6 to 104 fermions held together by a power-law potential

N identical fermions move in the three-dimensional continuum at zero total momentum, with H = Σpᵢ²/2m + Σv(rᵢⱼ) over all pairs and v(r) = r⁶. Units are ħ = m = 1. They have three spin states. Bound the bottom E of the spectrum when these hold 2 + 2 + 2, 3 + 3 + 3, 8 + 8 + 8 or 35 + 35 + 34 particles.

Bounds are rounded outwards (lower ones down, upper ones up), with each boson energy in the summary rounded up. Gaps come from the printed numbers.

Pairs. At zero total momentum H is the sum over pairs of ap² + v with a = 2/N (Hall–Post), so an even pair is above that operator's lowest even level, and an odd pair above its lowest odd one. Even pairs outnumber odd ones by at most Σ(column − row) over the Young diagram whose columns are the spin populations.
Stars. H is also half the sum, over each choice of a central particle, of the others moving independently around it in ap² + v with a = 1/(N − 1) (Lévy-Leblond). They must fill its levels by Pauli's rule. Let Fₙ be the sum of the lowest n states; labels such as 1p count the levels within a partial wave. A spin state with n particles then contributes [(N − n)Fₙ + nFₙ₋₁]/2.
Upper bounds come from determinants of oscillator orbitals, the lowest being exp(−r²/2s), filled in the order x, y, z, xx, xy, xz, yy, …. With Q quanta, their internal kinetic energy is (Q + (3/2)(N − 1))/2s, and their potential energy is a sum of Talmi integrals Iₖ, the means of v in the densities r²ᵏ exp(−r²/2s). As v is convex in r², any tangent α + λr² lies below it, and that solvable problem bounds E from the same side (envelope theory).

N = 2 + 2 + 2. At a = 1/3 the even and odd levels are at least 1.903 and 3.713. The diagram gives 3, so at least 6 of the 15 pairs are odd, and E ≥ 9 × 1.903 + 6 × 3.713 ≥ 39.40. At a = 1/5 the lowest states are at or above 1.297 (1s) and 2.531 (1p ×3), so E ≥ 6 F₂ + 3 F₁ = 6 × 3.828 + 3 × 1.297 ≥ 26.85. The determinant has Q = 3 and ⟨H⟩ = 5.25/s + (33/4)I₀ + (9/2)I₁ + (9/4)I₂. At s = 0.146, I₀, I₁, … ≈ 0.3268, 0.9803, 2.157, so ⟨H⟩ ≈ 35.96 + 11.96 and E ≤ 47.92. The tangent at r = 0.914 has α ≈ −1.16602 and λ ≈ 2.09366, so E ≥ 15α + 10.5√(12λ) ≥ 35.13.

N = 3 + 3 + 3. At a = 2/9 the even and odd levels are at least 1.404 and 2.739. The diagram gives 0, so at least 18 of the 36 pairs are odd, and E ≥ 18 × 1.404 + 18 × 2.739 ≥ 74.57. At a = 1/8 the lowest states are at or above 0.912 (1s) and 1.779 (1p ×3), so E ≥ 9 F₃ + 4.5 F₂ = 9 × 4.470 + 4.5 × 2.691 ≥ 52.33. The determinant has Q = 6 and ⟨H⟩ = 9/s + 15I₀ + 15I₁ + 6I₂. At s = 0.13, I₀, I₁, … ≈ 0.2307, 0.6921, 1.523, so ⟨H⟩ ≈ 69.23 + 22.98 and E ≤ 92.21. The tangent at r = 0.885 has α ≈ −0.96093 and λ ≈ 1.8403, so E ≥ 36α + 18√(18λ) ≥ 69.00.

N = 8 + 8 + 8. At a = 1/12 the even and odd levels are at least 0.672 and 1.313. The diagram gives −60, so at least 168 of the 276 pairs are odd, and E ≥ 108 × 0.672 + 168 × 1.313 ≥ 293.1. At a = 1/23 the lowest states are at or above 0.413 (1s), 0.806 (1p ×3) and 1.271 (1d ×5), so E ≥ 24 F₈ + 12 F₇ = 24 × 7.915 + 12 × 6.644 ≥ 269.6. The determinant has Q = 33 and ⟨H⟩ = 33.75/s + (1035/16)I₀ + (507/4)I₁ + (69/8)I₂ + (207/4)I₃ + (387/16)I₄. At s = 0.09, I₀, I₁, … ≈ 0.07654, 0.2296, 0.5052, 0.9382, 1.564, so ⟨H⟩ ≈ 375.0 + 124.8 and E ≤ 499.8. The tangent at r = 0.835 has α ≈ −0.67787 and λ ≈ 1.4584, so E ≥ 276α + 67.5√(48λ) ≥ 377.6.

N = 35 + 35 + 34. At a = 1/52 the even and odd levels are at least 0.2240 and 0.4371. The diagram gives −1648, so at least 3502 of the 5356 pairs are odd, and E ≥ 1854 × 0.2240 + 3502 × 0.4371 ≥ 1946. At a = 1/103 the lowest states are at or above 0.1341 (1s), 0.2618 (1p ×3), 0.4130 (1d ×5), 0.4619 (2s), 0.5846 (1f ×7), 0.6578 (2p ×3), 0.7745 (1g ×9), 0.8684 (2d ×5) and 0.9062 (3s), so E ≥ 69 F₃₅ + 70 F₃₄ + 17 F₃₃ = 69 × 21.7307 + 70 × 20.8245 + 17 × 19.9561 ≥ 3296. The determinant has Q = 311 and ⟨H⟩ ≈ 232.75/s + (1.156×10⁷) s³. At s = 0.0509, ⟨H⟩ ≈ 4573 + 1524 and E ≤ 6097. The tangent at r = 0.775 has α ≈ −0.43335 and λ ≈ 1.0823, so E ≥ 5356α + 465.5√(208λ) ≥ 4663.

Summary. The first bound puts every pair in the even level. The gap is between the best lower bound and the upper one, relative to the trial state's kinetic energy.
N | no Pauli rule | parity | stars | envelope | upper bound | gap
2 + 2 + 2 | 28.54 | 39.40 | 26.85 | 35.13 | 47.92 | 24% (parity)
3 + 3 + 3 | 50.54 | 74.57 | 52.33 | 69.00 | 92.21 | 25% (parity)
8 + 8 + 8 | 185.4 | 293.1 | 269.6 | 377.6 | 499.8 | 33% (envelope)
35 + 35 + 34 | 1199 | 1946 | 3296 | 4663 | 6097 | 31% (envelope)
Subtracting the energy of a Gaussian state of as many bosons proves that antisymmetry costs at least 39.40 − 29.79 = 9.61 for N = 6, 74.57 − 52.75 = 21.82 for N = 9, 377.6 − 193.8 = 183.8 for N = 24 and 4663 − 1253 = 3410 for N = 104.